The Jordan–Wigner solution of a cluster–Ising model in a field on an open chain of four sites

Each site has a spin ½ with Pauli matrices X, Y, Z, and a string is a product of these. Enclose the lowest eigenvalue E₀ of
  (a) H = 2X₁Z₂X₃ + 2X₂Z₃X₄ + 2X₁X₂ − X₂X₃ + 2X₃X₄ − Z₁ − 2Z₂ − 2Z₃ − Z₄
  (b) H = 2X₁Z₂X₃ + 2X₂Z₃X₄ − 3X₁X₂ − 3X₂X₃ − 3X₃X₄ − 2Z₁ − 2Z₂ − 2Z₃ − 2Z₄
  (c) H = −X₁Z₂X₃ − X₂Z₃X₄ − 3X₁X₂ − 3X₂X₃ − 3X₃X₄ − Z₁ − Z₂ − Z₃ − Z₄

Bounds, including intermediate ones, are rounded outwards (lower ones down, upper ones up). Percentages come from the rounded numbers as printed.

(a) Let aⱼ = Z₁⋯Zⱼ₋₁Xⱼ and bⱼ = Z₁⋯Zⱼ₋₁Yⱼ, which all anticommute and square to 1. Then X₁Z₂X₃ = ia₃b₁, X₂Z₃X₄ = ia₄b₂, X₁X₂ = ia₂b₁, X₂X₃ = ia₃b₂, X₃X₄ = ia₄b₃, Z₁ = −ia₁b₁, Z₂ = −ia₂b₂, Z₃ = −ia₃b₃, Z₄ = −ia₄b₄. So H = Σ Mⱼₖ iaⱼbₖ. Rotating the a's and the b's separately makes M diagonal, so the levels are Σ ±ε over its singular values ε.

Here M = [[1, 0, 0, 0], [2, 2, 0, 0], [2, −1, 2, 0], [0, 2, 2, 1]] and MMᵀ = [[1, 2, 2, 0], [2, 8, 2, 4], [2, 2, 9, 2], [0, 4, 2, 9]], with characteristic polynomial x⁴ − 27x³ + 219x² − 545x + 16. Its roots x = ε² give
  0.17 < ε < 0.18, where it goes from about 0.43 to −1.4
  2.2 < ε < 2.21, where it goes from about −4.1 to 1.6
  2.76 < ε < 2.77, where it goes from about 4.8 to −3.1
  3.8 < ε < 3.81, where it goes from about −6.7 to 66
The lowest level is at least −0.18 − 2.21 − 2.77 − 3.81 = −8.97 and at most −8.930.

So −8.970 ≤ E₀ ≤ −8.930, and the gap 2ε to the next level is at least 0.34. The term-by-term bound, −15, is 67% deeper than this lower bound.

(b) Here M = [[2, 0, 0, 0], [−3, 2, 0, 0], [2, −3, 2, 0], [0, 2, −3, 2]] and MMᵀ = [[4, −6, 4, 0], [−6, 13, −12, 4], [4, −12, 17, −12], [0, 4, −12, 17]], with characteristic polynomial x⁴ − 51x³ + 563x² − 897x + 256. Its roots x = ε² give
  0.6 < ε < 0.61, where it goes from about 3.7 to −2.4
  1.21 < ε < 1.22, where it goes from about −5.9 to 4.9
  3.61 < ε < 3.62, where it goes from about 149 to −96
  6 < ε < 6.01, where it goes from about −2228 to 1173
The lowest level is at least −0.61 − 1.22 − 3.62 − 6.01 = −11.46 and at most −11.420.

So −11.460 ≤ E₀ ≤ −11.420, and the gap 2ε to the next level is at least 1.2. The term-by-term bound, −21, is 83% deeper than this lower bound.

(c) Here M = [[1, 0, 0, 0], [−3, 1, 0, 0], [−1, −3, 1, 0], [0, −1, −3, 1]] and MMᵀ = [[1, −3, −1, 0], [−3, 10, 0, −1], [−1, 0, 11, 0], [0, −1, 0, 11]], with characteristic polynomial x⁴ − 33x³ + 362x² − 1320x + 1. Its roots x = ε² give
  0.02 < ε < 0.03, where it goes from about 0.47 to −0.19
  3.15 < ε < 3.16, where it goes from about −0.72 to 0.71
  3.33 < ε < 3.34, where it goes from about 0.022 to −0.69
  3.45 < ε < 3.46, where it goes from about −0.99 to 0.35
The lowest level is at least −0.03 − 3.16 − 3.34 − 3.46 = −9.99 and at most −9.950.

So −9.990 ≤ E₀ ≤ −9.950, and the gap 2ε to the next level is at least 0.04. The term-by-term bound, −15, is 50% deeper than this lower bound.